How a potential on C2 polarizes the rest of cis-hex-3-ene-1,5-diyne

cis-Hex-3-ene-1,5-diyne, C₆H₄, has the SMILES C#C/C=C\C#C, whose order numbers its heavy atoms. It is held planar, with these (y, z) in Å and their images under y → −y: C1 (2.23, −1.06), C2 (1.50, −0.10), C3 (0.68, 1.06), H on C1 (2.86, −1.92). The other hydrogens lie on the outer bisectors, with C–H = 1.09 Å. Ĥ is the Coulomb Hamiltonian of 6 π electrons (34 more are frozen) in 6 orbitals: π₁² π₂² π₃² of Hartree–Fock (RHF) in cc-pVDZ, and the 3 virtual π combinations closest to the STO-3G space. Its rounded integrals define a finite-basis problem, not the continuum one. Energies are in Eh, with totals counted from E(RHF) = −229.400 Eh. The Fock levels are π₁ −0.492 (25% each on C3 and C4), π₂ −0.419 (26% each on C2 and C5), π₃ −0.324 (22% each on C3 and C4), π₄ 0.165 (30% each on C3 and C4), π₅ 0.375 (25% each on C2 and C5) and π₆ 0.464 (20% each on C2 and C5). Percentages are uncertified weights of orbitals on atoms and, below, of vectors in excitations i → a of the RHF determinant (only the largest are listed).

ψ is the lowest of 92 ¹A₁ states (in C₂v), with energy E₀. Let O_b be the number of π electrons on atom b, in Löwdin-orthogonalized projections of the valence STO-3G functions. Adding −εO_a to Ĥ, where a is C2, changes ⟨O_b⟩ by εR_b to first order. Bound R_b, first when b is C4. Bounds are rounded outwards. Widths are taken from the printed bounds; other table entries, intermediate steps and diagnostics use unrounded values.

As an exception, the self-response's ratio to the uncoupled one comes from the printed numbers. Its range is rounded outwards.

R_b = 2⟨f|K⁻¹|g⟩, where K = Ĥ − E₀, and f and g are the parts of O_aψ and O_bψ orthogonal to ψ. An untimed diagonalization, then verified, supplies ψ and the gap in K ⪰ Δ for each symmetry in which f has a part:
symmetry | states | lowest state | Δ | f consists of | ‖f‖ | ‖g‖ | ⟨f, g⟩
¹A₁ | 91 | 40% π₂ → π₄ | 0.336 | 40% π₂ → π₆ and 34% π₁ → π₅ | 0.4248 | 0.1935 | −0.0262
¹B₂ | 83 | 69% π₃ → π₄ | 0.346 | 49% π₂ → π₅ and 28% π₁ → π₆ | 0.4281 | 0.5437 | 0.0315

For any x and y, with residuals r = f − Kx and s = g − Ky, J = ⟨f, y⟩ + ⟨x, s⟩ is off by ⟨r|K⁻¹|s⟩. As ‖2K⁻¹ − 1/Δ‖ ≤ 1/Δ, R_b lies in 2J + (⟨r, s⟩ ± ‖r‖‖s‖)/Δ, summed over symmetries (Barnsley–Robinson). With x = y = 0 this is (−0.02620 ± 0.4248×0.1935)/0.336 + (0.03154 ± 0.4281×0.5437)/0.346 ≈ [−0.91, 0.94]. Taking x = f/ω, with f's mean excitation energy ω = 0.624 and 0.614, and y likewise, gives 0.0351 + (0.0002895 ± 0.05105×0.03282)/0.336 + (0.006319 ± 0.06065×0.1397)/0.346 ≈ [0.024, 0.084]. Later rows make J stationary in larger spaces: the span of O_cψ over all atoms c, or excitations of the determinant. Widths are relative to the uncertified R_b = 0.0639.
x and y | dimension | ms | 2J | centre shift | ± | R_b | relative width | R_a
x = y = 0 | 0 | 1 | 0 | 0.013 | 0.917 | [−0.91, 0.94] | 2900% | [0.00, 2.14]
x ∝ f, y ∝ g | 2 | 2 | 0.0351 | 0.0191 | 0.0295 | [0.024, 0.084] | 94% | [1.174, 1.212]
span of all O_cψ | 5 | 2 | 0.0634 | 0.0004 | 0.0079 | [0.055, 0.072] | 27% | [1.192, 1.204]
singles | 9 | 2 | 0.082 | −0.033 | 0.287 | [−0.24, 0.34] | 908% | [1.03, 1.66]
up to doubles | 54 | 2 | 0.07 | −0.015 | 0.25 | [−0.20, 0.31] | 798% | [1.04, 1.64]
up to triples | 119 | 2 | 0.0648 | −0.0029 | 0.0117 | [0.050, 0.074] | 38% | [1.193, 1.220]
up to quadruples | 164 | 3 | 0.0643 | −0.0015 | 0.0074 | [0.055, 0.071] | 25% | [1.194, 1.216]

2J is no bound off the diagonal: it is too high in the row 'singles' and too low in 'x ∝ f, y ∝ g'. Pooling the symmetries, with one gap and total norms, would make the doubles' interval 1.2 times as wide. The 5 vectors made from the correlated ψ give an interval 30 times narrower than the 54 excitations of the determinant.

For all atoms, beside the uncertified sum over uncoupled RHF orbitals:
b | bonds from C2 | ⟨f, g⟩ | uncoupled | x ∝ f, y ∝ g | span of all O_cψ | up to quadruples | first of all the trial spaces to fix the sign
C2 | 0 | 0.3637 | 1.237 | [1.174, 1.212] | [1.192, 1.204] | [1.194, 1.216] | x ∝ f, y ∝ g
C1 | 1 | −0.3125 | −1.188 | [−1.124, −1.069] | [−1.113, −1.097] | [−1.123, −1.102] | x ∝ f, y ∝ g
C3 | 1 | −0.0577 | −0.073 | [−0.195, −0.135] | [−0.181, −0.164] | [−0.179, −0.163] | x ∝ f, y ∝ g
C4 | 2 | 0.0053 | 0.023 | [0.024, 0.084] | [0.055, 0.072] | [0.055, 0.071] | x ∝ f, y ∝ g
C5 | 3 | −0.0028 | −0.001 | [−0.040, −0.003] | [−0.029, −0.018] | [−0.034, −0.012] | x ∝ f, y ∝ g
C6 | 4 | 0.0041 | 0.002 | [0.007, 0.061] | [0.031, 0.047] | [0.028, 0.050] | x ∝ f, y ∝ g

The signs provably alternate with the number of bonds. By the best bounds on R_a, the self-response is 0.96 to 0.98 times the uncoupled one.